Frustrating spins 5/2 on a Möbius ladder with 3 rungs

All 6 sites have spin s = 5/2. H = Σ J Sᵢ·Sⱼ over 9 bonds:
J = 1 on 1–2, 2–3, 4–5, 5–6
J = −1 on 1–4, 2–5, 3–6
J = x on 1–6, 3–4
As x rises from 0, bound the first point x* at which the ground state's total spin changes.

Bounds are rounded outwards (lower ones down, upper ones up), and the intercepts and slopes of the states' lines are rounded up. Percentages come from the printed bounds.

Write H = A + xB. For x ≤ 0, Lieb–Mattis applies to the sublattices {1,3,4,6} and {2,5}, of spins 4×5/2 = 10 and 2×5/2 = 5, so S = 5. Let E be the lowest energy with S = 5, and F that of the other 15 sectors. Certified diagonalization (0.4 s) gives, at x = 0:
S | multiplets | energy ≥ | slope ⟨B⟩ ≤
1 | 315 | −36.833 | −4.609
2 | 475 | −39.391 | −1.125
3 | 575 | −41.950 | 2.848
4 | 609 | −44.510 | 7.306
5 | 581 | −47.073 | 12.245
6 | 505 | −43.968 | 12.281
7 | 405 | −40.359 | 12.316
8 | 300 | −36.248 | 12.349
The 8 sectors left out have energy ≥ −34.275.

Split B into solvable pieces:
  S₁·S₆ ≥ −(5/2)×(5/2 + 1) = −8.75; likewise S₃·S₄
So B ≥ −2×8.75 = −17.5. By Weyl, F ≥ −44.51 − 17.5x while E's state at x = 0 gives E ≤ −47.072 + 12.245x, so x* ≥ 2.562/29.745 ≥ 0.0861.

E and F are concave, so they lie above their chords and below their states' lines ⟨A⟩ + x⟨B⟩. The spin holds while one of E's lines is under F's chords, and has changed once one of F's lines is under E's chords. A coarse scan first finds the spin changed at x = 1, so start there.
x = 1: E ≥ −34.961 with line −29.163 − 5.796x, and F ≥ −42.167 (S = 0) with line −34.059 − 8.107x.
  −47.072 + 12.245x minus F's chord is −2.562 at 0 and 7.34 at 1, so x* ≥ 1×2.562/9.902 ≥ 0.25.
  S = 4's line from x = 0, −44.509 + 7.306x, minus E's chord is 2.564 at 0 and −2.242 at 1, so x* ≤ 1×2.564/4.806 ≤ 0.54.
x = 0.4: E ≥ −42.19 with line −47.053 + 12.16x, and F ≥ −41.597 (S = 4) with line −44.498 + 7.256x.
  [0, 0.4] is safe: at worst, at 0.4, −42.189 < −41.597.
  −47.053 + 12.16x minus F's chord is −0.592 at 0.4 and 7.274 at 1, so x* ≥ 0.4 + 0.6×0.592/7.866 ≥ 0.445.
  −44.498 + 7.256x minus E's chord is 0.5944 at 0.4 and −2.281 at 1, so x* ≤ 0.4 + 0.6×0.5944/2.8754 ≤ 0.525.
x = 0.55: E ≥ −40.37 with line −47.033 + 12.117x, and F ≥ −40.511 (S = 4) with line −44.487 + 7.231x.
  −47.033 + 12.117x minus F's chord is −0.5892 at 0.4 and 0.14235 at 0.55, so x* ≥ 0.4 + 0.15×0.5892/0.73155 ≥ 0.5208.
  −44.487 + 7.231x minus E's chord is 0.5954 at 0.4 and −0.13995 at 0.55, so x* ≤ 0.4 + 0.15×0.5954/0.73535 ≤ 0.5215.

So 0.5208 ≤ x* ≤ 0.5215. The width is 0.13% of the lower end, and Weyl's bound reached 17% of that end. To first order in x, S = 4 would cross at (−44.51 + 47.073)/(12.245 − 7.306) ≈ 0.519. Classical spins start to cant near 0.500. Further diagonalization finds a ground state with S = 4 at x = 0.523; S = 0 at x = 1; S = 2 at x = 1.5; S = 3 at x = 2; S = 4 at x = 3; S = 5 at x = 5 and 10.